Ground-state energy in 9 dimensions of jellium with the softened repulsion 1/√(r² + 1)

Identical classical particles lie in 9 dimensions at mean density 1, with the pair energy v(r) = 1/√(r² + 1). A uniform neutralizing background removes the k = 0 Fourier component. Bound e₀, the infimum of the energy per particle e over all periodic configurations, with any cell and any number of particles in it.

Bounds are rounded outwards (lower ones down, upper ones up). Gaps come from the printed bounds.

The potential is a mixture of Gaussians, v = ∫ exp(−τr²) dμ with dμ = τ^(−1/2) exp(−τ) dτ/√π. Each is positive and has a positive transform, so it contributes at least the larger of 0 and [(π/τ)^(9/2) − 1]/2, before the background is subtracted. So split v at τ = π into the narrow part s and the wide part w, with ŵ(k) = ∫₀^π (π/τ)^(9/2) exp(−π²k²/τ) dμ. Poisson summation gives
e = b + ½ Σ n s(r) + ½ Σ m ŵ(k),
where n is the mean number of partners at distance r, m ≥ 0 is the Bragg intensity at |k| > 0 (1 for each reciprocal vector of a lattice), and transforms use exp(−2πik·x). Both sums are nonnegative, as in Onsager's argument, so e₀ ≥ b = [−ŝ(0) − w(0)]/2 ≈ (−0.0056974 − 0.9878111)/2, which rounds down to −0.4967543.

The lowest six of 8 crystals, with both sums taken over all shells and their tails bounded:
crystal | first two r (n) | ½ Σ n s | first two k (m) | ½ Σ m ŵ | e, at most
D₉⁺ | 1.414 (144), 1.5 (256) | 0.001044 | 1.414 (144), 1.5 (256) | 0.004694 | −0.491016
A₉⁺⁵ | 1.331 (90), 1.488 (90) | 0.001179 | 1.344 (90), 1.503 (252) | 0.005905 | −0.489670
A₉⁺² | 1.344 (90), 1.503 (252) | 0.0011703 | 1.331 (90), 1.488 (90) | 0.0061574 | −0.489426
D₉* | 1.08 (18), 1.527 (144) | 0.0018240 | 1.309 (144), 1.852 (2034) | 0.0100893 | −0.484840
A₉* | 1.078 (20), 1.438 (90) | 0.002041 | 1.244 (90), 1.76 (1260) | 0.013696 | −0.481017
D₉ | 1.309 (144), 1.852 (2034) | 0.0016512 | 1.08 (18), 1.527 (144) | 0.0203001 | −0.474802

The sums can't both be small. For any radial Schwartz function g, Σ n g(r) − Σ m ĝ(k) = ĝ(0) − g(0), so g ≤ s and ĝ ≥ −ŵ give Cohn and Kumar's bound e₀ ≥ b + [ĝ(0) − g(0)]/2. One shell, the same in r and k, satisfies this identity for every cubic in x = πr² times e⁻ˣ if 8x² − 78x + 143 = 0 and n = m = eˣ/((4/9)x − 1). The larger root is x = 7.302, so r = 1.5246 and n = 660.6. A cubic can thus gain at most (660.6/2)(2.672×10⁻⁶ + 1.046×10⁻⁵), which rounds up to 0.00434. With x = πr² and y = πk², the transform takes x, x², x³ times e⁻ˣ to 4.5 − y, 24.75 − 11y + y², 160.875 − 107.25y + 19.5y² − y³ times e⁻ʸ. So
g = (−0.013 − 0.00167x + 0.00149x² − 0.00013x³) e⁻ˣ has
ĝ = (−0.00455125 − 0.0007775y − 0.001045y² + 0.00013y³) e⁻ʸ.
Interval arithmetic proves both inequalities for this pair, which gains 0.004224375: e₀ ≥ −0.4926.

Optimized polynomials, verified in the same way. Gaps are relative to the correlation energy, 0.4910, by which the upper bound undercuts the 0 of uncorrelated particles. The shells (uncertified) are the first with a weight over 0.001 in the relaxed optimum, the cheapest n, m ≥ 0 that obey Poisson's formula to that degree. No configuration need have them.
degree | r (n) | k (m) | lower bound | gap | seconds
3 | 1.525 (661) | 1.525 (661) | −0.49242 | 0.29% | 0.06
7 | 1.474 (437), 2.114 (7732) | 1.474 (437), 2.114 (7732) | −0.491503 | 0.099% | 0.1
11 | 1.464 (402), 2.053 (5143) | 1.464 (402), 2.053 (5143) | −0.491315 | 0.061% | 0.1
19 | 1.46 (391), 2.032 (4417) | 1.461 (391), 2.032 (4417) | −0.491259 | 0.049% | 0.1
31 | 1.46 (390), 2.03 (4348) | 1.46 (390), 2.03 (4348) | −0.491254 | 0.048% | 0.3
So −0.491254 ≤ e₀ ≤ −0.491016.

On the D₉⁺ crystal, the slack n (s − g)/2 or m (ŵ + ĝ)/2 of the last g is shared as 20.0% at r = 1.414, 13.0% at r = 1.5, 1.5% at r = 2, 38.4% at k = 1.414, 22.1% at k = 1.5, 1.7% at k = 2 and 3.3% farther out.

With the g of degree 31, Σ n (s − g) is at most twice the gap of 0.000238 in any configuration at least as good as the best crystal here. For r ≤ 1.15, s − g ≥ 0.00015, so a particle averages at most 3.2 partners there, where an ideal gas has 12.